Bounds on the magnetization curve of the spin-1/2 Heisenberg antiferromagnet on the triangle-decorated simple cubic lattice, J = (1, 2/3)

Spins 1/2 sit on the infinite simple cubic lattice with an extra site joined to both ends of every bond. Its 3D cell has four sites (A, B1 to B3), and A(1,0,0) is A shifted by (1,0,0) cells. Each cell's nine bonds form two symmetry classes:
class 1, J₁ = 1: A–A(1,0,0), A–A(0,1,0), A–A(0,0,1) (original bonds, making a connected net)
class 2, J₂ = 2/3: A–B1, A–B1(0,1,0), A–B2, A–B2(0,0,1), A–B3, A–B3(−1,0,0) (making a connected net)
H = Σ J Sᵢ·Sⱼ − h Σ Sᶻᵢ counts each bond once, with ħ = 1. Bound the ground-state energy per site e at every h ≥ 0, and the field h* at which all spins become polarized.

Decimal bounds and ranges are rounded outwards (lower ends down, upper ends up), the cone's coefficient of sin²θ up and its highest h down. Gaps and the trial energy's size come from the rounded bounds.

Let c₁, c₂ be the mean of ⟨S·S⟩ over each class, and m that of ⟨Sᶻ⟩, which by site letter is m = (1/4)m(A) + (3/4)m(B). Then e = (3/4)c₁ + c₂ − hm. A piece with total spin T has Tᶻ ≤ T, so any rising line under its levels, plotted against T, is an operator inequality in Tᶻ. Averaged over the piece's symmetry copies, it holds for these means in any state. S₁, S₂, … are a piece's spins as listed, and a sum of spins shares its letter with its quantum number.

The bond A–A(1,0,0) has levels −3/4, 1/4 at T = 0, 1, so c₁ ≥ max[−3/4, 2m(A) − 3/4].
The bond A–B1 likewise gives c₂ ≥ max[−3/4, m(A) + m(B) − 3/4].
(a) On the triangle {A, B1, A(0,−1,0)}, T = S₁+S₂+S₃ gives S₁·S₂ + S₁·S₃ + S₂·S₃ = (1/2)T(T+1) − 9/8. Its lowest level for each T is −3/4, 3/4 at T = 1/2, 3/2, and Tᶻ averages to 2m(A) + m(B). So
  c₁ + 2c₂ ≥ max[−3/4, 3m(A) + (3/2)m(B) − 3/2].
(b) On the six-arm star {A, A(1,0,0), A(−1,0,0), A(0,1,0), A(0,−1,0), A(0,0,1), A(0,0,−1)}, K = S₂+…+S₇ and T = S₁+K give S₁·K = (1/2)T(T+1) − (1/2)K(K+1) − 3/8. Its lowest level for each T is −1, −3/2, −2, 3/2 at T = 1/2, 3/2, 5/2, 7/2, and Tᶻ averages to 7m(A). So
  6c₁ ≥ max[−2, (49/2)m(A) − 43/4].
(c) The six-arm star {A, B1, B2, B3, B1(0,1,0), B2(0,0,1), B3(−1,0,0)} has the levels of (b), and Tᶻ averages to m(A) + 6m(B). So
  6c₂ ≥ max[−2, (7/2)m(A) + 21m(B) − 43/4].

Minimizing e under these, with c₁ ≤ 1/4, c₂ ≤ 1/4, |m(A)| ≤ 1/2 and |m(B)| ≤ 1/2, gives a broken line:
h | optimal c₁, c₂ | optimal m(A), m(B) | e ≥
0 to 7/2 | −1/3, −5/24 | 2/77, 69/154 | −11/24 − (211/616)h
7/2 to 6 | −1/3, 17/264 | 2/11, 1/2 | −49/264 − (37/88)h
6 to 8 | −1/3, 5/48 | 5/24, 1/2 | −7/48 − (41/96)h
above 8 | 1/4, 1/4 | 1/2, 1/2 | 7/16 − (1/2)h
As e is concave in h, and its slope is at least −1/2, only the corners need proof, each by a positive combination of the inequalities:
  h = 0: e = (1/2)(c₁ + 2c₂) + (1/4)c₁ ≥ −3/8 − 1/12 = −11/24
  h = 7/2: e = (7/88)(2c₁ + 4c₂ − 6m(A) − 3m(B)) + (13/22)c₁ + (5/88)(12c₂ − 7m(A) − 42m(B)) ≥ −21/88 − 13/66 − 215/176 = −875/528
  h = 6: e = (15/4)(−m(B)) + (1/4)(2c₁ + 4c₂ − 6m(A) − 3m(B)) + (1/4)c₁ ≥ −15/8 − 3/4 − 1/12 = −65/24
  h = 8: e = (21/4)(−m(B)) + (1/4)(c₁ − 2m(A)) + (1/4)(2c₁ + 4c₂ − 6m(A) − 3m(B)) ≥ −21/8 − 3/16 − 3/4 = −57/16

Trial states give upper bounds. In the cone state the spins have azimuth 0° at A, 110° at B1, 110° at B2, 110° at B3, advancing by 220°, 140° and 140° per cell along the axes, and one polar angle θ. So e ≤ −0.2291 sin²θ + (7/16) cos²θ − (1/2)h cos θ, which is least at cos θ ≈ 0.3750 h, up to 1.
State 1 has all spins up: c₁ = 1/4, c₂ = 1/4 and m = 1/2, so e ≤ 7/16 − (1/2)h.

The pieces are added one at a time below. Gaps are relative to 0.229, the size of the trial energy at h = 0. The last column is what the inequalities allow once e is at most the trial energy, before that is rounded.
h | e ≥ from bonds | with (a) | with (b) | with (c) | e ≤ | gap | m over its saturated value
0 | −1.313 | −0.563 | −0.459 | −0.459 | −0.229 (cone) | 100% | ≤ 0.82
2 | −1.813 | −1.313 | −1.209 | −1.144 | −0.604 (cone) | 236% | 0.14 to 0.99
4 | −2.313 | −2.063 | −1.959 | −1.868 | −1.562 (state 1) | 134% | 0.55 to 1.00
6 | −3.063 | −2.813 | −2.709 | −2.709 | −2.562 (state 1) | 64% | 0.72 to 1.00

Above h = 8 the lower bound equals the polarized state's energy, so h* ≤ 8. The cone is lower than that state up to h = 2.666. Small tilts εu, with u = 1, 0, 0, 0 on A, B1, B2, B3 and reversed with each step along the first, second or third axis, do better. As Σ(uᵢ − uⱼ)² is 12 and 6 by class, they change a cell's energy by ε²/2 times hΣSᵢuᵢ² − ΣJSᵢSⱼ(uᵢ − uⱼ)² = (1/2)h − 4, which is negative for h < 8. So h* = 8 exactly.